A sum of squares for a cluster–Ising model on an open chain of three sites

Each site has a spin ½ with Pauli matrices X, Y, Z, and a string is a product of these. Enclose the lowest eigenvalue E₀ of
  (a) H = −X₁Z₂ − Z₁X₂Z₃ − Z₂X₃ + Z₁Z₂ + 2Z₂Z₃
  (b) H = −4X₁Z₂ − 3Z₁X₂Z₃ − 4Z₂X₃ − X₁X₂ − X₂X₃
  (c) H = −2X₁Z₂ − 2Z₁X₂Z₃ − 2Z₂X₃ + Z₁Z₂ + Z₂Z₃

Bounds are rounded outwards (lower ones down, upper ones up). Unless stated otherwise, percentages come from the rounded numbers as printed.

(a) Giving each term its own lowest eigenvalue, E₀ ≥ −6. The aim is to write the energy as a constant plus squares A†A, whose means cannot be negative. In A†A, two strings with real coefficients leave a cross term only if they commute, and a relative factor i reverses that. Take
  A₁ = 10 − 6X₁Z₂ + 5Z₁Z₂ − 2X₂ − 2Z₁Y₂Y₃
    A₁² = 169 − 120X₁Z₂ + 100Z₁Z₂ − 40X₂ − 40Z₁Y₂Y₃ − 24Y₁X₂Y₃
  A₂ = 2Z₂ + Z₁ − 6iZ₁Y₂Z₃ − 2iZ₁X₂Y₃ + 4Z₁X₂
    A₂†A₂ = 61 + 4Z₁Z₂ − 24Z₁X₂Z₃ + 8Z₁Y₂Y₃ + 8X₂ − 24Z₂X₃ + 48Z₂Z₃
Let W = A₁² + 5A₂†A₂, and compare it with the energy term by term:
operator | coefficient in W | in 120H
X₁Z₂ | −120 | −120
Z₁X₂Z₃ | 5·(−24) = −120 | −120
Z₂X₃ | 5·(−24) = −120 | −120
Z₁Z₂ | 100 + 5·4 = 120 | 120
Z₂Z₃ | 5·48 = 240 | 240
X₂ | −40 + 5·8 = 0 | 0
Z₁Y₂Y₃ | −40 + 5·8 = 0 | 0
Y₁X₂Y₃ | −24 | 0
1 | 169 + 5·61 = 474 | 0
So 120H = W − 474 + 24Y₁X₂Y₃. As ⟨W⟩ ≥ 0 and no string's mean exceeds 1 in size, E₀ ≥ (−474 − 24)/120 = −4.15.

For an upper bound, take the state (unnormalized, with Z = 1 on ↑):
  |↑↑↑⟩ + 2|↑↑↓⟩ + 4|↑↓↑⟩ − |↑↓↓⟩ + |↓↑↑⟩ + 4|↓↑↓⟩ − 2|↓↓↑⟩ + |↓↓↓⟩ on sites 1, 2 and 3, with ⟨X₁Z₂⟩ = 9/11, ⟨Z₁Z₂⟩ = −6/11, ⟨Z₂X₃⟩ = ⟨Z₁X₂Z₃⟩ = 6/11, ⟨Z₂Z₃⟩ = −9/11
This gives ⟨H⟩ = −9/11 − 6/11 − 6/11 − 6/11 + 2·(−9/11) = −45/11 ≤ −4.0909.

Hence −4.15 ≤ E₀ ≤ −4.0909, a gap of 1.4% of the trial energy's depth below the spectrum's mean (at 0). Numerically (uncertified) E₀ ≈ −4.1230, so the upper bound has 54% of the slack. Of the unrounded lower bound's slack in the ground state, in shares rounded to add up, the squares in turn hold 31%, 69%, and the leftover terms 0%.

(b) Term by term, E₀ ≥ −13. H is unchanged by the site permutation (1 3). Average the ground state over the group that this generates, and write ≃ between operators that then have equal means. Then H ≃ −8X₁Z₂ − 3Z₁X₂Z₃ − 2X₁X₂. Take
  A₁ = 4 − 5X₁Z₂ + iX₁Y₂X₃ + Y₁Y₂Z₃
    A₁†A₁ = 43 − 40X₁Z₂ + 8Y₁Y₂Z₃ − 10X₂X₃ − 10Z₁X₂Z₃ ≃ 43 − 40X₁Z₂ + 8Y₁Y₂Z₃ − 10X₁X₂ − 10Z₁X₂Z₃
Let W = A₁†A₁:
operator | in W | in 5H
X₁Z₂ | −40 | −40
Z₁X₂Z₃ | −10 | −15
X₁X₂ | −10 | −10
Y₁Y₂Z₃ | 8 | 0
1 | 43 | 0
So 5H ≃ W − 43 − 5Z₁X₂Z₃ − 8Y₁Y₂Z₃. Thus E₀ ≥ (−43 − 5 − 8)/5 = −56/5 = −11.2.

For an upper bound, take the state:
  5|↑↑↑⟩ + 6|↑↑↓⟩ + 6|↑↓↑⟩ − 5|↑↓↓⟩ + 6|↓↑↑⟩ + 5|↓↑↓⟩ − 5|↓↓↑⟩ + 6|↓↓↓⟩ on sites 1, 2 and 3, with ⟨X₁X₂⟩ = ⟨X₂X₃⟩ = 11/61, ⟨X₁Z₂⟩ = ⟨Z₂X₃⟩ = ⟨Z₁X₂Z₃⟩ = 60/61
This gives ⟨H⟩ = −4·(60/61) − 3·(60/61) − 4·(60/61) − 11/61 − 11/61 = −682/61 ≤ −11.1803.

Hence −11.2 ≤ E₀ ≤ −11.1803, a gap of 0.18% of the trial energy's depth below the spectrum's mean (at 0). Numerically E₀ ≈ −11.18034, so the lower bound has over 99% of the slack.

(c) Term by term, E₀ ≥ −8. Average as before. Then H ≃ −4X₁Z₂ − 2Z₁X₂Z₃ + 2Z₁Z₂. Take
  A₁ = 10Z₂ + 3Z₃ − 6X₃ + iY₁X₂Z₃ − 3iZ₁Y₂Z₃
    A₁†A₁ = 155 + 60Z₂Z₃ − 120Z₂X₃ − 20Y₁Y₂Z₃ − 60Z₁X₂Z₃ − 12Y₁X₂Y₃ + 36Z₁Y₂Y₃ + 6X₁Z₂ ≃ 155 + 60Z₁Z₂ − 114X₁Z₂ + 16Y₁Y₂Z₃ − 60Z₁X₂Z₃ − 12Y₁X₂Y₃
Let W = A₁†A₁:
operator | in W | in 30H
X₁Z₂ | −114 | −120
Z₁X₂Z₃ | −60 | −60
Z₁Z₂ | 60 | 60
Y₁Y₂Z₃ | 16 | 0
Y₁X₂Y₃ | −12 | 0
1 | 155 | 0
So 30H ≃ W − 155 − 6X₁Z₂ − 16Y₁Y₂Z₃ + 12Y₁X₂Y₃. Thus E₀ ≥ (−155 − 6 − 16 − 12)/30 = −63/10 = −6.3.

For an upper bound, take the state:
  3|↑↑↑⟩ + 4|↑↑↓⟩ + 5|↑↓↑⟩ − 4|↑↓↓⟩ + 4|↓↑↑⟩ + 5|↓↑↓⟩ − 4|↓↓↑⟩ + 3|↓↓↓⟩ on sites 1, 2 and 3, with ⟨X₁Z₂⟩ = ⟨Z₂X₃⟩ = 32/33, ⟨Z₁Z₂⟩ = ⟨Z₂Z₃⟩ = −8/33, ⟨Z₁X₂Z₃⟩ = 31/33
This gives ⟨H⟩ = −2·(32/33) − 2·(31/33) − 2·(32/33) − 8/33 − 8/33 = −206/33 ≤ −6.2424.

Hence −6.3 ≤ E₀ ≤ −6.2424, a gap of 0.92% of the trial energy's depth below the spectrum's mean (at 0). Numerically E₀ ≈ −6.2498, so the lower bound has 87% of the slack.